BH₃⁶⁺ as a chain with a short middle bond: a lower bound from the local energy of a Jastrow function, built term by term from a shortlist

Two electrons move around these fixed nuclei, with positions (x, y, z) in bohr:
  1: charge 5 at (0, 0, −0.028)
  2: charge 1 at (0, 0, 0.622)
  3: charge 1 at (0, 0, 1.122)
  4: charge 1 at (0, 0, 1.772)
E is the ground-state energy. In atomic units, without the constant repulsion between the nuclei, H = −∇²/2 + V, where ∇ acts on the coordinates of both electrons, u is the distance between them, and V is 1/u plus the sum over electrons and nuclei of −(charge)/(distance). Write Δ for ∇².
A variational calculation with many Gaussians gives −28.048, a little above E (computed). The task is to prove a lower bound without a basis set.

Terms that are alike share a coefficient, and are written as sums:
  Σ is over all the nuclei
  Σ_A is over nucleus 1
  Σ_B is over nucleus 2
  Σ_C is over nucleus 3
  Σ_D is over nucleus 4
  Σ_K is over the pair (2, 3), 0.50 apart
  Σ_L is over the pair (1, 2), 0.65 apart
  Σ_M is over the pair (3, 4), 0.65 apart
Inside a sum, a is an electron's distance from the first nucleus and b from the second. So |∇a| = 1 and Δa = 2/a, and c = ∇a·∇b is the cosine of the angle between the directions to the two nuclei. Also r² = x² + y² + z². A term for one electron stands for its sum over both.
Terms for both electrons depend on u and, inside a sum, on the electrons' distances a₁ and a₂ from the nucleus, on Hylleraas's coordinates s = a₁ + a₂ and t = a₁ − a₂, and on the scalar product h of their positions measured from it. In those terms p = a₁a₂, and c is instead h/p, the cosine of the angle between the electrons. Then
  |∇s|² = 2, |∇t|² = 2, |∇u|² = 2, |∇h|² = (s² + t²)/2, ∇s·∇t = 0, ∇s·∇u = s(1 − c)/u, ∇s·∇h = sc, ∇t·∇u = t(1 + c)/u, ∇t·∇h = −tc, ∇u·∇h = −u, Δs = 2s/p, Δt = −2t/p, Δu = 4/u, Δh = 0.

The local energy of φ = exp(−S) is
  W = Hφ/φ = V + ΔS/2 − |∇S|²/2.
For any state ψ, integration by parts gives ⟨ψ|H − W|ψ⟩ = ∫|∇ψ − ψ∇φ/φ|²/2 ≥ 0, so E ≥ inf W (Barta's inequality). Here S must be finite inside the region. It may have cusps, but no kink across a surface, which would add a delta function to W. W is concave in the coefficients of S, so optimizing them is a convex problem with one constraint for each configuration, and only a few constraints are active. Adding a multiple of f to S changes W at the rate Δf/2 − ∇S·∇f. It can raise the best bound by at most its coefficient times the sum of these rates, weighted by the active constraints' Lagrange multipliers. Limits are for ε → 0⁺. Where W diverges, the constraint is that its leading coefficient is not negative, and the rates are those of that coefficient. The rates use the printed coefficients. Multipliers and optimized values are only computed. The multipliers add up to 1, apart from those where W diverges, and negligible ones are left out. “Proved” means that W ≥ the bound was verified for all configurations by interval arithmetic on boxes, with 1/r as a coordinate far away, and with each pole bounded through its coefficient. In six dimensions that is costly, so only the last S is proved. To keep it affordable, the optimization holds the coefficient of each pole at a nucleus above 0.06, and that of 1/u above 0.15. The proved bound is rounded down, and the gaps and the final percentage come from the printed energies.

Start with S = α Σ_A(a) + β Σ_B(a) + γ Σ_C(a) + δ Σ_D(a), a product of orbitals on all the nuclei. W's poles at the nuclei must not be negative, so α ≥ 5, β ≥ 1, γ ≥ 1 and δ ≥ 1. But far away all the ∇a are parallel, so |∇S|² tends to at least 128, and the best bound is only −64. S needs each cusp only near its own nucleus.

The first new term comes from a scan of logarithms and reciprocals of sums over the nuclei, with constants sized from the charges and the variational calculation. Every candidate in turn is added, with all the coefficients roughly optimized, and one is picked by how much of the gap to the computed E it closes, with a penalty for its length. The other candidates shown are sampled afterwards, favouring those that gain, but leaving out any that beat it or nearly tie.

Round 1. About 220 candidates are tried for a term ηf, including these:
  f = ln(5 Σ_A(exp(−2.5a)) + Σ_B(exp(−2.5a)) + Σ_C(exp(−2.5a)) + Σ_D(exp(−2.5a))).
  f = ln(Σ(exp(−10a))), for which, with m for the sum, ∇m = Σ((−10 exp(−10a))∇a), Δm = Σ((100 − 20/a) exp(−10a)) and Δf = Δm/m − |∇m|²/m².
  f = ln(0.7 Σ_A(exp(−10a)) + Σ_B(exp(−10a)) + Σ_C(exp(−10a)) + Σ_D(exp(−10a))).
  f = ln(0.5 Σ_A(exp(−10a)) + Σ_B(exp(−10a)) + Σ_C(exp(−10a)) + Σ_D(exp(−10a))).
With all the coefficients optimized again:
  f | best η | bound
  ln(5 Σ_A(exp(−2.5a)) + Σ_B(exp(−2.5a)) + Σ_C(exp(−2.5a)) + Σ_D(exp(−2.5a))) | −1.0 | −29.9
  ln(Σ(exp(−10a))) | −0.12 | −32.7
  ln(0.7 Σ_A(exp(−10a)) + Σ_B(exp(−10a)) + Σ_C(exp(−10a)) + Σ_D(exp(−10a))) | −0.12 | −32.7
  ln(0.5 Σ_A(exp(−10a)) + Σ_B(exp(−10a)) + Σ_C(exp(−10a)) + Σ_D(exp(−10a))) | −0.12 | −32.7
Keep ln(5 Σ_A(exp(−2.5a)) + Σ_B(exp(−2.5a)) + Σ_C(exp(−2.5a)) + Σ_D(exp(−2.5a))), so that S = α Σ_A(a) + β Σ_B(a) + γ Σ_C(a) + δ Σ_D(a) + η ln(5 Σ_A(exp(−2.5a)) + Σ_B(exp(−2.5a)) + Σ_C(exp(−2.5a)) + Σ_D(exp(−2.5a))).
Refined further, the optimum has η ≈ −1.01, δ ≈ 0.391, γ ≈ −0.365, β ≈ −0.0212 and α ≈ 2.67, and before rounding gives inf W ≈ −29.87 (computed), which leaves a gap of 1.8 to the computed E.
At the optimum, the active constraints are:
  (1) electron 1 at (−0.17, 0, 0.14), 0.24 from nucleus 1; electron 2 at (0.78, 0, −0.45), 0.89 from nucleus 1; u ≈ 1.1: multiplier 1
  (2) electron 1 at (ε, 0, −0.028), on nucleus 1; electron 2 at (0.3, 0, −2.4), 2.4 from nucleus 1; u ≈ 2.4: εW → α − 2.37η − 5 (to three digits), multiplier 4.5
  (3) electron 1 at (ε, 0, 1.122), on nucleus 3; electron 2 at (1.92, 0, 1.06), 1.9 from nucleus 3; u ≈ 1.9: εW → γ − 1.42η − 1 (to three digits), multiplier 0.12
  (4) electron 1 at (ε, 0, 0.622), on nucleus 2; electron 2 at (0.04, 0, 0.02), 0.062 from nucleus 1; u ≈ 0.60: εW → β − 1.07η − 1 (to three digits), multiplier 0.12

Later terms often gain nothing until others are there, so a larger search, which is not shown, first makes a shortlist. From about 290 simple terms, sized in the same way, it adds many to S, picking each to reduce the mean square of W's shortfall below a goal near the computed E. It then drops the least useful of them until 10 are left, and repeats the adding and dropping twice more.
The later rounds go back to the S of round 1, and only decide in what order to add these terms, and when to stop. Each optimizes roughly with every unused one, then fully with the three that look best, and keeps the best of those. Their pairs are tried too, and the best pair is kept instead if it does clearly better and none of the three gains much alone. Only then are the pairs shown, without near-ties. A few other terms are drawn at random for comparison. They are never kept, and are left out if they nearly tie with the best of the three, or beat it.

Round 2. The shortlist has 10 candidates for a term ζf, and these look best:
  f = Σ_A(a²/(0.5 + a)), Δf = Σ_A(6/(0.5 + a) − 6a/(0.5 + a)² + 2a²/(0.5 + a)³).
  f = Σ_A(u²/(1 + s + u)²), Δf = Σ_A(12/(1 + s + u)² − 8s(1 − c)/(1 + s + u)³ − 24u/(1 + s + u)³ − 4su²/(p(1 + s + u)³) + 12su(1 − c)/(1 + s + u)⁴ + 24u²/(1 + s + u)⁴).
  f = ln(Σ_A(exp(−6a)) + Σ_B(exp(−6a)) + Σ_C(exp(−6a)) + 30 Σ_D(exp(−6a))).
Others, for comparison:
  f = Σ_B(t²/(0.2 + s)²), Δf = Σ_B(4/(0.2 + s)² − 4t²/(p(0.2 + s)²) − 4st²/(p(0.2 + s)³) + 12t²/(0.2 + s)⁴).
  f = z²/(0.02 + r²)², Δf = 2/(0.02 + r²)² − 28z²/(0.02 + r²)³ + 24r²z²/(0.02 + r²)⁴.
  f = Σ(u³/(1 + s)³), Δf = Σ(24u/(1 + s)³ − 18su(1 − c)/(1 + s)⁴ − 6su³/(p(1 + s)⁴) + 24u³/(1 + s)⁵).
With all the coefficients optimized again:
  f | rates at (1), (2), (3), (4) | weighted sum | best ζ | bound
  Σ_A(a²/(0.5 + a)) | −3.1, 0, 0, 0 | −3.1 | −0.22 | −29.51
  Σ_A(u²/(1 + s + u)²) | −0.84, −0.059, 0, 0 | −1.1 | −0.21 | −29.72
  ln(Σ_A(exp(−6a)) + Σ_B(exp(−6a)) + Σ_C(exp(−6a)) + 30 Σ_D(exp(−6a))) | 30.5, −5.87, −3.62, −5.45 | 3.0 | 0.050 | −29.75
  Σ_B(t²/(0.2 + s)²) | −2.3, 0, 0, −3.3 | −2.7 | −0.13 | −29.70
  z²/(0.02 + r²)² | −52, 0, 0, 0 | −52 | no gain (meaning under about 1% of what is left to gain)
  Σ(u³/(1 + s)³) | −3.9, −0.31, −0.29, −0.10 | −5.3 | −0.047 | −29.73
Keep Σ_A(a²/(0.5 + a)), so that S = α Σ_A(a) + β Σ_B(a) + γ Σ_C(a) + δ Σ_D(a) + η ln(5 Σ_A(exp(−2.5a)) + Σ_B(exp(−2.5a)) + Σ_C(exp(−2.5a)) + Σ_D(exp(−2.5a))) + ζ Σ_A(a²/(0.5 + a)).
Refined further, the optimum has ζ ≈ −0.212, η ≈ −1.02, δ ≈ 0.451, γ ≈ −0.389, β ≈ −0.0348 and α ≈ 2.63, and before rounding gives inf W ≈ −29.51 (computed), which leaves a gap of 1.5.
At the optimum, the active constraints are:
  (1) electron 1 at (−0.127, 0.005, −0.007), 0.13 from nucleus 1; electron 2 at (0.517, 0, −0.009), 0.52 from nucleus 1; u ≈ 0.64: multiplier 0.67
  (2) electron 1 at (0.07, 0, 0.09), 0.14 from nucleus 1; electron 2 at (−0.37, 0, −0.5), 0.60 from nucleus 1; u ≈ 0.74: multiplier 0.25
  (3) electron 1 at (0, 0, 0.71), 0.088 from nucleus 2; electron 2 at (0, 0, −0.12), 0.092 from nucleus 1; u ≈ 0.83: multiplier 0.05
  (4) electron 1 at (0.12, 0, 0.03), 0.13 from nucleus 1; electron 2 at (−0.55, 0, −0.17), 0.57 from nucleus 1; u ≈ 0.70: multiplier 0.03
  (5) electron 1 at (ε, 0, −0.028), on nucleus 1; electron 2 at (0.23, 0, 0.27), 0.38 from nucleus 1; u ≈ 0.38: εW → α − 2.37η − 5 (to three digits), multiplier 0.028

Round 3. The shortlist has nine candidates for a term κf, and these look best:
  f = Σ_A(ln(0.5 + s + u)), Δf = Σ_A(4/(u(0.5 + s + u)) + 2s/(p(0.5 + s + u)) − 4/(0.5 + s + u)² − 2s(1 − c)/(u(0.5 + s + u)²)).
  f = Σ_A(u²/(1 + s + u)²).
  f = Σ_A(ln(1 + s + u)), Δf = Σ_A(4/(u(1 + s + u)) + 2s/(p(1 + s + u)) − 4/(1 + s + u)² − 2s(1 − c)/(u(1 + s + u)²)).
Others, for comparison:
  f = Σ_B(t⁴/(1 + s)⁴), Δf = Σ_B(24t²/(1 + s)⁴ − 8t⁴/(p(1 + s)⁴) − 8st⁴/(p(1 + s)⁵) + 40t⁴/(1 + s)⁶).
  f = ln(Σ_A(exp(−10a)) + 5 Σ_B(exp(−10a)) + Σ_C(exp(−10a)) + Σ_D(exp(−10a))).
With all the coefficients optimized again:
  f | rates at (1), (2), (3), (4), (5) | weighted sum | best κ | bound
  Σ_A(ln(0.5 + s + u)) | −4.9, −4.9, −2.4, −5.0, 0.80 | −4.8 | −0.16 | −29.07
  Σ_A(u²/(1 + s + u)²) | −1.3, −1.2, −1.4, −1.3, −0.053 | −1.3 | −0.40 | −29.22
  Σ_A(ln(1 + s + u)) | −3.6, −3.7, −1.8, −3.7, 0.57 | −3.5 | −0.19 | −29.09
  Σ_B(t⁴/(1 + s)⁴) | 0.0083, −0.091, −0.71, 0.014, 0 | −0.052 | no gain
  ln(Σ_A(exp(−10a)) + 5 Σ_B(exp(−10a)) + Σ_C(exp(−10a)) + Σ_D(exp(−10a))) | 7.9, 19, −130, 12, −9.9 | 3.6 | no gain
Keep Σ_A(ln(0.5 + s + u)), so that S = α Σ_A(a) + β Σ_B(a) + γ Σ_C(a) + δ Σ_D(a) + η ln(5 Σ_A(exp(−2.5a)) + Σ_B(exp(−2.5a)) + Σ_C(exp(−2.5a)) + Σ_D(exp(−2.5a))) + ζ Σ_A(a²/(0.5 + a)) + κ Σ_A(ln(0.5 + s + u)).
Refined further, the optimum has κ ≈ −0.162, ζ ≈ −0.616, η ≈ −1.05, δ ≈ 0.487, γ ≈ −0.426, β ≈ −0.0357 and α ≈ 2.89, and before rounding gives inf W ≈ −29.07 (computed), which leaves a gap of 1.0.
At the optimum, the active constraints are:
  (1) electron 1 at (0.128, 0, −0.014), 0.13 from nucleus 1; electron 2 at (0.666, 0, −0.02), 0.67 from nucleus 1; u ≈ 0.54: multiplier 0.59
  (2) electron 1 at (−0.16, 0, −0.18), 0.22 from nucleus 1; electron 2 at (0.17, 0, 0.18), 0.27 from nucleus 1; u ≈ 0.49: multiplier 0.36
  (3) electron 1 at (0, 0, 0.74), 0.12 from nucleus 2; electron 2 at (0, 0, 0.11), 0.14 from nucleus 1; u ≈ 0.63: multiplier 0.05
  (4) electron 1 at (ε², 0, −0.028), on nucleus 1; electron 2 at (ε, 0, −0.028 − 0.1ε), on nucleus 1; u → 0: ε²W → α − 2.37η + 2κ − 5 (to three digits), multiplier 0.63

Round 4. The shortlist has eight candidates for a term νf, and these look best:
  f = Σ_A(t²/(0.5 + u)²), Δf = Σ_A(4/(0.5 + u)² − 4t²/(p(0.5 + u)²) − 8t²(2 + c)/(u(0.5 + u)³) + 12t²/(0.5 + u)⁴).
  f = ln(0.2 + r²), Δf = 6/(0.2 + r²) − 4r²/(0.2 + r²)².
  f = ln(Σ_A(exp(−6a)) + Σ_B(exp(−6a)) + Σ_C(exp(−6a)) + 30 Σ_D(exp(−6a))).
Others, for comparison:
  f = ln(Σ_A(exp(−2.5a)) + Σ_B(exp(−2.5a)) + 0.5 Σ_C(exp(−2.5a)) + Σ_D(exp(−2.5a))).
  f = z/√(0.2 + r²), Δf = 3r²z/((0.2 + r²)²√(0.2 + r²)) − 5z/((0.2 + r²)√(0.2 + r²)).
With all the coefficients optimized again:
  f | rates at (1), (2), (3), (4) | weighted sum | best ν | bound
  Σ_A(t²/(0.5 + u)²) | −8.4, 2.1, −7.5, 0 | −4.6 | −0.034 | −28.97
  ln(0.2 + r²) | 0.074, 2.1, 3.8, 0 | 0.99 | 0.053 | −29.05
  ln(Σ_A(exp(−6a)) + Σ_B(exp(−6a)) + Σ_C(exp(−6a)) + 30 Σ_D(exp(−6a))) | 5.7, 10, −28, −5.9 | 1.8 | 0.025 | −29.04
  ln(Σ_A(exp(−2.5a)) + Σ_B(exp(−2.5a)) + 0.5 Σ_C(exp(−2.5a)) + Σ_D(exp(−2.5a))) | 3.05, 1.67, −15.1, −2.02 | 0.37 | 0.049 | −29.06
  z/√(0.2 + r²) | −0.22, 0.57, −15, 0 | −0.67 | no gain
Keep Σ_A(t²/(0.5 + u)²), so that S = α Σ_A(a) + β Σ_B(a) + γ Σ_C(a) + δ Σ_D(a) + η ln(5 Σ_A(exp(−2.5a)) + Σ_B(exp(−2.5a)) + Σ_C(exp(−2.5a)) + Σ_D(exp(−2.5a))) + ζ Σ_A(a²/(0.5 + a)) + κ Σ_A(ln(0.5 + s + u)) + ν Σ_A(t²/(0.5 + u)²).
Refined further, the optimum has ν ≈ −0.0332, κ ≈ −0.213, ζ ≈ −0.724, η ≈ −1.01, δ ≈ 0.386, γ ≈ −0.318, β ≈ −0.0222 and α ≈ 3.09, and before rounding gives inf W ≈ −28.97 (computed), which leaves a gap of 0.92.
At the optimum, the active constraints are:
  (1) electron 1 at (0.25, 0, 0), 0.25 from nucleus 1; electron 2 at (−0.25, 0, 0.08), 0.27 from nucleus 1; u ≈ 0.51: multiplier 0.45
  (2) electron 1 at (−0.15, 0, −0.19), 0.22 from nucleus 1; electron 2 at (0.23, 0, 0.16), 0.30 from nucleus 1; u ≈ 0.52: multiplier 0.3
  (3) electron 1 at (0.124, 0.001, −0.105), 0.15 from nucleus 1; electron 2 at (0.666, 0, −0.117), 0.67 from nucleus 1; u ≈ 0.54: multiplier 0.21
  (4) electron 1 at (0, 0, 0.71), 0.088 from nucleus 2; electron 2 at (0.12, 0, 0.08), 0.16 from nucleus 1; u ≈ 0.64: multiplier 0.04
  (5) electron 1 at (ε, 0, 0.622), on nucleus 2; electron 2 at (0.14, 0, 0.05), 0.16 from nucleus 1; u ≈ 0.59: εW → β − 1.07η − 1 (to three digits), multiplier 0.068
  (6) electron 1 at (0.001ε, 0, −0.028 − 0.003ε), on nucleus 1; electron 2 at (0.159ε, 0, 0.987ε − 0.028), on nucleus 1; u → 0: εW → 317α − 753η + 638κ − 1590 (to three digits), multiplier 0.0066

Round 5. The shortlist has seven candidates for a term τf, and these look best:
  f = Σ_A(t²/(1 + s)²), Δf = Σ_A(4/(1 + s)² − 4t²/(p(1 + s)²) − 4st²/(p(1 + s)³) + 12t²/(1 + s)⁴).
  f = Σ_A(ln(1 + s + u)).
  f = Σ_A(1/((0.1 + a₁²)(0.1 + a₂²))).
Others, for comparison:
  f = Σ_K(1/(a + b)), Δf = Σ_K(−2/(a(a + b)²) − 2/(b(a + b)²) + 4(1 + c)/(a + b)³).
  f = Σ_K(ln(a² + b²)), Δf = Σ_K(12/(a² + b²) − 4a²/(a² + b²)² − 4b²/(a² + b²)² − 8abc/(a² + b²)²).
  f = ln(0.2 Σ_A(exp(−5a)) + Σ_B(exp(−5a)) + Σ_C(exp(−5a)) + Σ_D(exp(−5a))).
  f = Σ(ln(1 + s)), Δf = Σ(2s/(p(1 + s)) − 2/(1 + s)²).
With all the coefficients optimized again:
  f | rates at (1), (2), (3), (4), (5), (6) | weighted sum | best τ | bound
  Σ_A(t²/(1 + s)²) | 0.86, 0.84, −0.60, −0.34, 0, 0 | 0.50 | 0.23 | −28.89
  Σ_A(ln(1 + s + u)) | −4.3, −4.4, 0.45, 0.011, 0, 320 | −1.0 | −0.68 | −28.74
  Σ_A(1/((0.1 + a₁²)(0.1 + a₂²))) | 440, 400, 85, 51, 0, 0 | 340 | 0.00047 | −28.84
  Σ_K(1/(a + b)) | 0.49, 0.67, 2.9, −57, −4.0, 0 | −1.5 | −0.034 | −28.95
  Σ_K(ln(a² + b²)) | 1.2, −1.5, −10, 48, 0, 0 | −0.09 | no gain
  ln(0.2 Σ_A(exp(−5a)) + Σ_B(exp(−5a)) + Σ_C(exp(−5a)) + Σ_D(exp(−5a))) | 11.8, 6.24, 14.1, −33.1, −4.57, −1310 | −0.14 | no gain
  Σ(ln(1 + s)) | −0.43, −2.3, −5.5, 12, 0.63, 320 | 0.60 | no gain
Keep Σ_A(ln(1 + s + u)), so that S = α Σ_A(a) + β Σ_B(a) + γ Σ_C(a) + δ Σ_D(a) + η ln(5 Σ_A(exp(−2.5a)) + Σ_B(exp(−2.5a)) + Σ_C(exp(−2.5a)) + Σ_D(exp(−2.5a))) + ζ Σ_A(a²/(0.5 + a)) + κ Σ_A(ln(0.5 + s + u)) + ν Σ_A(t²/(0.5 + u)²) + τ Σ_A(ln(1 + s + u)).
Refined further, the optimum has τ ≈ −0.682, ν ≈ −0.117, κ ≈ 0.26, ζ ≈ −0.327, η ≈ −0.949, δ ≈ 0.0786, γ ≈ −0.0751, β ≈ 0.0401 and α ≈ 2.97, and before rounding gives inf W ≈ −28.75 (computed), which leaves a gap of 0.70.
At the optimum, the active constraints are:
  (1) electron 1 at (0.052, 0.126, −0.062), 0.14 from nucleus 1; electron 2 at (0.341, 0, 0.191), 0.41 from nucleus 1; u ≈ 0.40: multiplier 0.62
  (2) electron 1 at (0.19, 0.04, 0), 0.20 from nucleus 1; electron 2 at (−0.7/ε, 0, 0.7/ε), far away: multiplier 0.2
  (3) electron 1 at (−0.11, 0.12, 0.02), 0.17 from nucleus 1; electron 2 at (0.17, 0, 0.02), 0.18 from nucleus 1; u ≈ 0.30: multiplier 0.15
  (4) electron 1 at (0, 0, 0.71), 0.088 from nucleus 2; electron 2 at (0.16, 0, 0.02), 0.17 from nucleus 1; u ≈ 0.71: multiplier 0.03
  (5) electron 1 at (ε, 0, 0.622), on nucleus 2; electron 2 at (0.17, 0, 0), 0.17 from nucleus 1; u ≈ 0.64: εW → β − 1.07η − 1 (to three digits), multiplier 0.14
  (6) electron 1 at (ε², 0, −0.028), on nucleus 1; electron 2 at (ε, 0, 0.1ε − 0.028), on nucleus 1; u → 0: ε²W → α − 2.37η + 2κ + τ − 5 (to three digits), multiplier 0.57

Round 6. The shortlist has six candidates for a term ξf, and these look best:
  f = ln(0.2 + r²).
  f = ln(Σ_A(exp(−6a)) + Σ_B(exp(−6a)) + Σ_C(exp(−6a)) + 30 Σ_D(exp(−6a))).
  f = Σ_A(t²/(1 + s)²).
Others, for comparison:
  f = Σ_A(1/((0.3 + a₁²)(0.3 + a₂²))).
  f = Σ(h/(1 + s)²), Δf = Σ(−4hs/(p(1 + s)³) − 4sc/(1 + s)³ + 12h/(1 + s)⁴).
  f = Σ(t²/(0.5 + s)³), Δf = Σ(4/(0.5 + s)³ − 4t²/(p(0.5 + s)³) − 6st²/(p(0.5 + s)⁴) + 24t²/(0.5 + s)⁵).
One term drawn for comparison is left out, because its weighted sum of rates is unreliable.
With all the coefficients optimized again:
  f | rates at (1), (2), (3), (4), (5), (6) | weighted sum | best ξ | bound
  ln(0.2 + r²) | 2.3, 3.1, 11, −0.14, 0, 0 | 3.7 | 0.080 | −28.59
  ln(Σ_A(exp(−6a)) + Σ_B(exp(−6a)) + Σ_C(exp(−6a)) + 30 Σ_D(exp(−6a))) | 1.9, 32, −9.3, −36, −5.5, −5.9 | 0.97 | 0.018 | −28.73
  Σ_A(t²/(1 + s)²) | 0.024, 0, 1.1, −0.26, 0, 0 | 0.17 | 0.14 | −28.73
  Σ_A(1/((0.3 + a₁²)(0.3 + a₂²))) | −0.28, 0, −57, 11, 0, 0 | −8.4 | −0.0087 | −28.71
  Σ(h/(1 + s)²) | −0.51, 0, 0.94, 1.1, 0, 0 | −0.14 | no gain
  Σ(t²/(0.5 + s)³) | 0.91, 0, 3.8, −5.6, −1.6, 0 | 0.74 | 0.069 | −28.72
Keep ln(0.2 + r²), so that S = α Σ_A(a) + β Σ_B(a) + γ Σ_C(a) + δ Σ_D(a) + η ln(5 Σ_A(exp(−2.5a)) + Σ_B(exp(−2.5a)) + Σ_C(exp(−2.5a)) + Σ_D(exp(−2.5a))) + ζ Σ_A(a²/(0.5 + a)) + κ Σ_A(ln(0.5 + s + u)) + ν Σ_A(t²/(0.5 + u)²) + τ Σ_A(ln(1 + s + u)) + ξ ln(0.2 + r²).
Refined further, the optimum has ξ ≈ 0.0805, τ ≈ −1.03, ν ≈ −0.129, κ ≈ 0.481, ζ ≈ −0.257, η ≈ −1.1, δ ≈ 0.389, γ ≈ −0.263, β ≈ −0.12 and α ≈ 2.55, and before rounding gives inf W ≈ −28.59 (computed), which leaves a gap of 0.54.
At the optimum, the active constraints are:
  (1) electron 1 at (0.14, 0, −0.13), 0.17 from nucleus 1; electron 2 at (0.31, 0, 0.21), 0.39 from nucleus 1; u ≈ 0.38: multiplier 0.812
  (2) electron 1 at (−0.06, 0.15, 0.16), 0.25 from nucleus 1; electron 2 at (0.31, 0, 0.16), 0.36 from nucleus 1; u ≈ 0.40: multiplier 0.15
  (3) electron 1 at (0.31, 0.02, 0.03), 0.32 from nucleus 1; electron 2 at (30.9, 0, −7.5), 32 from nuclei 1, 2, 3 and 4; u ≈ 32: multiplier 0.03
  (4) electron 1 at (0, 0, −0.33), 0.30 from nucleus 1; electron 2 at (1.1, 0, −30.5), 30 from nucleus 1; u ≈ 30: multiplier 0.008
  (5) electron 1 at (ε, 0, −0.028), on nucleus 1; electron 2 at (0.03, 0, 0.1), 0.13 from nucleus 1; u ≈ 0.13: εW → α − 2.37η + 1.31κ − 0.659ν + 0.792τ − 5 (to three digits), multiplier 1.4
  (6) electron 1 at (ε, 0, 0.622), on nucleus 2; electron 2 at (0.14, 0, 0.05), 0.16 from nucleus 1; u ≈ 0.59: εW → β − 1.07η − 1 (to three digits), multiplier 0.17

Round 7. The shortlist has five candidates for a term θf, and these look best:
  f = Σ_L(ab/(0.5 + a + b)), Δf = Σ_L(2a/(b(0.5 + a + b)) + 2b/(a(0.5 + a + b)) + 2c/(0.5 + a + b) − 2a(2 + c)/(0.5 + a + b)² − 2b(2 + c)/(0.5 + a + b)² + 4ab(1 + c)/(0.5 + a + b)³).
  f = Σ_A(u²/(1 + s + u)²).
  f = ln(Σ_A(exp(−6a)) + Σ_B(exp(−6a)) + Σ_C(exp(−6a)) + 30 Σ_D(exp(−6a))).
Others, for comparison:
  f = Σ(h²/(0.5 + s)⁴), Δf = Σ((s² + t²)/(0.5 + s)⁴ − 8h²s/(p(0.5 + s)⁵) − 16hsc/(0.5 + s)⁵ + 40h²/(0.5 + s)⁶).
  f = Σ_A(u²/(0.5 + s + u)²), Δf = Σ_A(12/(0.5 + s + u)² − 8s(1 − c)/(0.5 + s + u)³ − 24u/(0.5 + s + u)³ − 4su²/(p(0.5 + s + u)³) + 12su(1 − c)/(0.5 + s + u)⁴ + 24u²/(0.5 + s + u)⁴).
With all the coefficients optimized again:
  f | rates at (1), (2), (3), (4), (5), (6) | weighted sum | best θ | bound
  Σ_L(ab/(0.5 + a + b)) | −0.46, −0.81, −3.4, −3.8, 0.57, 0.57 | 0.27 | 0.35 | −28.52
  Σ_A(u²/(1 + s + u)²) | 0.26, 0.029, 0.049, 0.057, −0.017, 0 | 0.19 | 0.92 | −28.46
  ln(Σ_A(exp(−6a)) + Σ_B(exp(−6a)) + Σ_C(exp(−6a)) + 30 Σ_D(exp(−6a))) | 9.0, 18, 43, 42, −5.9, −5.5 | 2.4 | 0.029 | −28.54
  Σ(h²/(0.5 + s)⁴) | −0.10, 0.33, −0.012, −0.033, 0, 0 | −0.032 | no gain
  Σ_A(u²/(0.5 + s + u)²) | 0.35, −0.00030, 0.050, 0.058, −0.078, 0 | 0.18 | 0.49 | −28.54
Keep Σ_A(u²/(1 + s + u)²), so that S = α Σ_A(a) + β Σ_B(a) + γ Σ_C(a) + δ Σ_D(a) + η ln(5 Σ_A(exp(−2.5a)) + Σ_B(exp(−2.5a)) + Σ_C(exp(−2.5a)) + Σ_D(exp(−2.5a))) + ζ Σ_A(a²/(0.5 + a)) + κ Σ_A(ln(0.5 + s + u)) + ν Σ_A(t²/(0.5 + u)²) + τ Σ_A(ln(1 + s + u)) + ξ ln(0.2 + r²) + θ Σ_A(u²/(1 + s + u)²).
Refined further, the optimum has θ ≈ 0.92, ξ ≈ 0.164, τ ≈ −1.58, ν ≈ −0.134, κ ≈ 0.631, ζ ≈ −0.631, η ≈ −1.1, δ ≈ 0.407, γ ≈ −0.298, β ≈ −0.117 and α ≈ 2.81, and before rounding gives inf W ≈ −28.46 (computed), which leaves a gap of 0.41.
At the optimum, the active constraints with the largest multipliers, apart from those where W diverges, are:
  (1) electron 1 at (0.097, 0, −0.098), 0.12 from nucleus 1; electron 2 at (0.249, 0, 0.217), 0.35 from nucleus 1; u ≈ 0.35: multiplier 0.51
  (2) electron 1 at (0.34, 0, 0.15), 0.38 from nucleus 1; electron 2 at (−0.18, 0.28, 0.15), 0.38 from nucleus 1; u ≈ 0.59: multiplier 0.24
  (3) electron 1 at (0.2, 0, −0.2), 0.26 from nucleus 1; electron 2 at (0.33, 0, 0.22), 0.41 from nucleus 1; u ≈ 0.44: multiplier 0.19
  (4) electron 1 at (0, 0, −0.4), 0.37 from nucleus 1; electron 2 at (0.9/ε, 0, 0.4/ε), far away: multiplier 0.05

Round 8. The shortlist has four candidates for a term ωf, and these look best:
  f = Σ_A(t²/(1 + s)²).
  f = Σ_L(ab/(0.5 + a + b)).
  f = ln(Σ_A(exp(−6a)) + Σ_B(exp(−6a)) + Σ_C(exp(−6a)) + 30 Σ_D(exp(−6a))).
Others, for comparison:
  f = ln(Σ(exp(−6a))), for which, with m for the sum, ∇m = Σ((−6 exp(−6a))∇a), Δm = Σ((36 − 12/a) exp(−6a)) and Δf = Δm/m − |∇m|²/m².
  f = Σ_B(ln(0.02 + a²)), Δf = Σ_B(6/(0.02 + a²) − 4a²/(0.02 + a²)²).
  f = ln(Σ_A(exp(−2.5a)) + 0.5 Σ_B(exp(−2.5a)) + Σ_C(exp(−2.5a)) + Σ_D(exp(−2.5a))).
With all the coefficients optimized again:
  f | best ω | bound
  Σ_A(t²/(1 + s)²) | 0.26 | −28.43
  Σ_L(ab/(0.5 + a + b)) | 0.40 | −28.40
  ln(Σ_A(exp(−6a)) + Σ_B(exp(−6a)) + Σ_C(exp(−6a)) + 30 Σ_D(exp(−6a))) | 0.022 | −28.42
  ln(Σ(exp(−6a))) | 0.023 | −28.42
  Σ_B(ln(0.02 + a²)) | −0.013 | −28.44
  ln(Σ_A(exp(−2.5a)) + 0.5 Σ_B(exp(−2.5a)) + Σ_C(exp(−2.5a)) + Σ_D(exp(−2.5a))) | −0.068 | −28.45
Keep Σ_L(ab/(0.5 + a + b)), so that S = α Σ_A(a) + β Σ_B(a) + γ Σ_C(a) + δ Σ_D(a) + η ln(5 Σ_A(exp(−2.5a)) + Σ_B(exp(−2.5a)) + Σ_C(exp(−2.5a)) + Σ_D(exp(−2.5a))) + ζ Σ_A(a²/(0.5 + a)) + κ Σ_A(ln(0.5 + s + u)) + ν Σ_A(t²/(0.5 + u)²) + τ Σ_A(ln(1 + s + u)) + ξ ln(0.2 + r²) + θ Σ_A(u²/(1 + s + u)²) + ω Σ_L(ab/(0.5 + a + b)).
Refined further, the optimum has ω ≈ 0.392, θ ≈ 1.03, ξ ≈ 0.174, τ ≈ −1.71, ν ≈ −0.114, κ ≈ 0.716, ζ ≈ −0.637, η ≈ −0.858, δ ≈ 0.224, γ ≈ −0.136, β ≈ −0.0837 and α ≈ 3.18, and before rounding gives inf W ≈ −28.4 (computed), which leaves a gap of 0.35.
At the optimum, the active constraints with the largest multipliers are:
  (1) electron 1 at (0.13, 0, −0.21), 0.22 from nucleus 1; electron 2 at (0.48, 0, 0.14), 0.51 from nucleus 1; u ≈ 0.49: multiplier 0.31
  (2) electron 1 at (−0.33, 0.23, 0.07), 0.41 from nucleus 1; electron 2 at (0.4, 0, 0.06), 0.41 from nucleus 1; u ≈ 0.77: multiplier 0.28
  (3) electron 1 at (0, 0, −0.12), 0.092 from nucleus 1; electron 2 at (0, 0, 0.1), 0.13 from nucleus 1; u ≈ 0.22: multiplier 0.18
  (4) electron 1 at (0.03, 0, 0.04), 0.074 from nucleus 1; electron 2 at (0.13, 0, 0.24), 0.30 from nucleus 1; u ≈ 0.22: multiplier 0.12

Round 9. The shortlist has three candidates for a term σf:
  f = Σ_A(1/((0.1 + a₁²)(0.1 + a₂²))).
  f = ln(Σ_A(exp(−6a)) + Σ_B(exp(−6a)) + Σ_C(exp(−6a)) + 30 Σ_D(exp(−6a))).
  f = Σ_A(t²/(1 + s)²).
Others, for comparison:
  f = Σ_M(1/(a² + b²)), Δf = Σ_M(−12/(a² + b²)² + 8a²/(a² + b²)³ + 8b²/(a² + b²)³ + 16abc/(a² + b²)³).
  f = Σ_K(ab/(0.05 + a + b)), Δf = Σ_K(2a/(b(0.05 + a + b)) + 2b/(a(0.05 + a + b)) + 2c/(0.05 + a + b) − 2a(2 + c)/(0.05 + a + b)² − 2b(2 + c)/(0.05 + a + b)² + 4ab(1 + c)/(0.05 + a + b)³).
With all the coefficients optimized again:
  f | best σ | bound
  Σ_A(1/((0.1 + a₁²)(0.1 + a₂²))) | −0.00017 | −28.37
  ln(Σ_A(exp(−6a)) + Σ_B(exp(−6a)) + Σ_C(exp(−6a)) + 30 Σ_D(exp(−6a))) | 0.025 | −28.36
  Σ_A(t²/(1 + s)²) | 0.22 | −28.34
  Σ_M(1/(a² + b²)) | no gain
  Σ_K(ab/(0.05 + a + b)) | no gain
Keep Σ_A(t²/(1 + s)²), so that S = α Σ_A(a) + β Σ_B(a) + γ Σ_C(a) + δ Σ_D(a) + η ln(5 Σ_A(exp(−2.5a)) + Σ_B(exp(−2.5a)) + Σ_C(exp(−2.5a)) + Σ_D(exp(−2.5a))) + ζ Σ_A(a²/(0.5 + a)) + κ Σ_A(ln(0.5 + s + u)) + ν Σ_A(t²/(0.5 + u)²) + τ Σ_A(ln(1 + s + u)) + ξ ln(0.2 + r²) + θ Σ_A(u²/(1 + s + u)²) + ω Σ_L(ab/(0.5 + a + b)) + σ Σ_A(t²/(1 + s)²).
Refined further, the optimum has σ ≈ 0.221, ω ≈ 0.387, θ ≈ 0.872, ξ ≈ 0.156, τ ≈ −1.46, ν ≈ −0.182, κ ≈ 0.561, ζ ≈ −0.621, η ≈ −0.86, δ ≈ 0.204, γ ≈ −0.118, β ≈ −0.0823 and α ≈ 3.17, and before rounding gives inf W ≈ −28.344 (computed), which leaves a gap of 0.30.
At the optimum, the active constraints with the largest multipliers, apart from those where W diverges, are:
  (1) electron 1 at (0.19, 0, −0.24), 0.28 from nucleus 1; electron 2 at (0.42, 0, 0.18), 0.47 from nucleus 1; u ≈ 0.48: multiplier 0.38
  (2) electron 1 at (0.028, 0, −0.134), 0.11 from nucleus 1; electron 2 at (0.399, 0, 0.185), 0.45 from nucleus 1; u ≈ 0.49: multiplier 0.19
  (3) electron 1 at (−0.046, 0, 0.075), 0.11 from nucleus 1; electron 2 at (0.426, 0, 0.13), 0.45 from nucleus 1; u ≈ 0.48: multiplier 0.17
  (4) electron 1 at (0.06, 0, 0.02), 0.077 from nucleus 1; electron 2 at (−0.02, 0, 0.18), 0.21 from nucleus 1; u ≈ 0.18: multiplier 0.1

Round 10. The shortlist has two candidates for a term λf:
  f = ln(Σ_A(exp(−6a)) + Σ_B(exp(−6a)) + Σ_C(exp(−6a)) + 30 Σ_D(exp(−6a))).
  f = Σ_A(1/((0.1 + a₁²)(0.1 + a₂²))).
Others, for comparison:
  f = ln(Σ_A(exp(−2.5a)) + Σ_B(exp(−2.5a)) + 0.2 Σ_C(exp(−2.5a)) + Σ_D(exp(−2.5a))).
  f = Σ(u²/(1 + s)), Δf = Σ(12/(1 + s) − 4s(1 − c)/(1 + s)² − 2su²/(p(1 + s)²) + 4u²/(1 + s)³).
With all the coefficients optimized again:
  f | best λ | bound
  ln(Σ_A(exp(−6a)) + Σ_B(exp(−6a)) + Σ_C(exp(−6a)) + 30 Σ_D(exp(−6a))) | 0.023 | −28.306
  Σ_A(1/((0.1 + a₁²)(0.1 + a₂²))) | −0.000070 | −28.341
  ln(Σ_A(exp(−2.5a)) + Σ_B(exp(−2.5a)) + 0.2 Σ_C(exp(−2.5a)) + Σ_D(exp(−2.5a))) | no gain
  Σ(u²/(1 + s)) | no gain
Keep ln(Σ_A(exp(−6a)) + Σ_B(exp(−6a)) + Σ_C(exp(−6a)) + 30 Σ_D(exp(−6a))), so that S = α Σ_A(a) + β Σ_B(a) + γ Σ_C(a) + δ Σ_D(a) + η ln(5 Σ_A(exp(−2.5a)) + Σ_B(exp(−2.5a)) + Σ_C(exp(−2.5a)) + Σ_D(exp(−2.5a))) + ζ Σ_A(a²/(0.5 + a)) + κ Σ_A(ln(0.5 + s + u)) + ν Σ_A(t²/(0.5 + u)²) + τ Σ_A(ln(1 + s + u)) + ξ ln(0.2 + r²) + θ Σ_A(u²/(1 + s + u)²) + ω Σ_L(ab/(0.5 + a + b)) + σ Σ_A(t²/(1 + s)²) + λ ln(Σ_A(exp(−6a)) + Σ_B(exp(−6a)) + Σ_C(exp(−6a)) + 30 Σ_D(exp(−6a))).
Refined further, the optimum has λ ≈ 0.0237, σ ≈ 0.233, ω ≈ 0.423, θ ≈ 0.842, ξ ≈ 0.158, τ ≈ −1.44, ν ≈ −0.181, κ ≈ 0.547, ζ ≈ −0.64, η ≈ −0.948, δ ≈ 0.26, γ ≈ −0.197, β ≈ −0.068 and α ≈ 3.09, and before rounding gives inf W ≈ −28.306 (computed), which leaves a gap of 0.26.
The search went on, but no later round gained much, so the rest of the shortlist is left unused.

With the coefficients rounded one at a time, optimizing the rest again, and with room left for the interval arithmetic,
  S = 3.053 Σ_A(a) − 0.077 Σ_B(a) − 0.16 Σ_C(a) + 0.23 Σ_D(a) − 0.97 ln(5 Σ_A(exp(−2.5a)) + Σ_B(exp(−2.5a)) + Σ_C(exp(−2.5a)) + Σ_D(exp(−2.5a))) − 0.64 Σ_A(a²/(0.5 + a)) + 0.584 Σ_A(ln(0.5 + s + u)) − 0.17 Σ_A(t²/(0.5 + u)²) − 1.5 Σ_A(ln(1 + s + u)) + 0.16 ln(0.2 + r²) + 0.87 Σ_A(u²/(1 + s + u)²) + 0.4 Σ_L(ab/(0.5 + a + b)) + 0.2 Σ_A(t²/(1 + s)²) + 0.024 ln(Σ_A(exp(−6a)) + Σ_B(exp(−6a)) + Σ_C(exp(−6a)) + 30 Σ_D(exp(−6a)))
is proved to give E ≥ −28.4. Less room was tried first, but a trial run of the proof failed or looked too costly. Without the electrons' repulsion the energy would be −31.00 (computed), so the bound recovers about 88% of what the repulsion adds.